An organic radical with 6 nuclei, in a field

An electron spin 1/2 has H = 200 Sᶻ + Σ A S·I (model values, MHz) with 2 × ¹H (I = 1/2, A = 15) and 4 × ²H (I = 1, A = −40). Bound the lowest energy E at M = Sᶻ + Σ Iᶻ = −5/2, 1/2 and 7/2.

Bounds are rounded outwards (lower ones down, upper ones up), and the pieces' minima and the coefficients in Hψ/ψ are rounded down. Gains and percentages come from the printed bounds.

A star of bonds has no sign problem, so by Perron–Frobenius each group's total spin K is maximal in the lowest state, K = (1, 4). Give each a piece A S·K + βSᶻ − μm, with m = Sᶻ + Kᶻ. These sum to H − μM if Σβ = 200 + μ, and then E ≥ μM + the sum of their minima. Their lower Breit–Rabi levels are −A/4 − μm − ½√(A²(K+½)² + 2Aβm + β²), or AK/2 ± β/2 − μm in the stretched states m = ±(K+½). With μ = 0, β = (200, 0) gives E ≥ −108.041 − 80.000 = −188.041 at every M.

Barta's bound is E ≥ min Hψ/ψ for any ψ > 0, with the off-diagonal elements made negative. View a group as 2K qubits with n up, and take ψ = Π zⁿ. To the diagonal energy, flip-flops add −Σ|A|z(2K − n)/2 with the electron up, and −Σ|A|n/(2z) with it down.

M = −5/2. The basis state Sᶻ = −1/2, Kᶻ = (1, −3) gives E ≤ −(200 + 15×1 + 40×3)/2 = −167.5. With μ = 10 the minima are:
  A = 15, β = 49, at m = 1/2: −3.75 − 5 − ½√(22.5² + 735 + 49²) ≥ −38.926
  A = −40, β = 161, at m = −7/2: 10 + 35 − ½√(180² + 45080 + 161²) ≥ −115.781
So E ≥ −38.926 − 115.781 − 25 = −179.707. With z = (4.892, 1.998), Hψ/ψ is at least:
  electron up, Σn = 2: −220.56 + 44.19n₁ + 19.96n₂, least at (0, 2): −180.64
  electron down, Σn = 3: −172.5 − 9.034n₁ + 9.989n₂, least at (2, 1): −180.579
So E ≥ −180.64 by Barta. Diagonalizing 6 states certifies [−176.8973, −176.8972], with ⟨Kᶻ⟩ ≈ (0.98, −3.01).

M = 1/2. The basis state Sᶻ = −1/2, Kᶻ = (1, 0) gives E ≤ −(200 + 15×1)/2 = −107.5. With μ = 15 the minima are:
  A = 15, β = 14, at m = 1/2: −3.75 − 7.5 − ½√(22.5² + 210 + 14²) ≥ −26.352
  A = −40, β = 201, at m = 1/2: 10 − 7.5 − ½√(180² − 8040 + 201²) ≥ −124.741
So E ≥ −26.352 − 124.741 + 7.5 = −143.593. With z = (3.51, 2.69), Hψ/ψ is at least:
  electron up, Σn = 5: −310.55 + 33.825n₁ + 33.8n₂, least at (0, 5): −141.55
  electron down, Σn = 6: −172.5 − 9.637n₁ + 12.565n₂, least at (2, 4): −141.514
So E ≥ −141.55 by Barta. Diagonalizing 6 states certifies [−138.678, −138.677], with ⟨Kᶻ⟩ ≈ (0.97, −0.07).

M = 7/2. The basis state Sᶻ = −1/2, Kᶻ = (1, 3) gives E ≤ −(200 + 15×1 − 40×3)/2 = −47.5. With μ = 26.6 the minima are:
  A = 15, β = 8, at m = 1/2: −3.75 − 13.3 − ½√(22.5² + 120 + 8²) ≥ −30.187
  A = −40, β = 218.6, at m = 5/2: 10 − 66.5 − ½√(180² − 43720 + 218.6²) ≥ −151.981
So E ≥ −30.187 − 151.981 + 93.1 = −89.068. With z = (6.58, 3.84), Hψ/ψ is at least:
  electron up, Σn = 8: −540.6 + 56.85n₁ + 56.8n₂, least at (0, 8): −86.2
  electron down, Σn = 9: −172.5 − 8.64n₁ + 14.791n₂, least at (2, 7): −86.243
So E ≥ −86.243 by Barta. Diagonalizing 5 states certifies [−85.568, −85.567], with ⟨Kᶻ⟩ ≈ (0.97, 2.82).

Each bound's distance from the upper end of E's enclosure, relative to that end's gain below the basis state. The last two bounds optimize a log ψ that is quadratic in the n's:
M | gain | pieces | Barta | quadratic, lower | quadratic, upper
−5/2 | 9.3972 | 30% | 40% | −177.12 (2.4%) | −176.8965 (<0.01%)
1/2 | 31.177 | 16% | 9.2% | −138.86 (0.59%) | −138.676 (<0.01%)
7/2 | 38.067 | 9.2% | 1.8% | −85.568 (<0.01%) | −85.567 (<0.01%)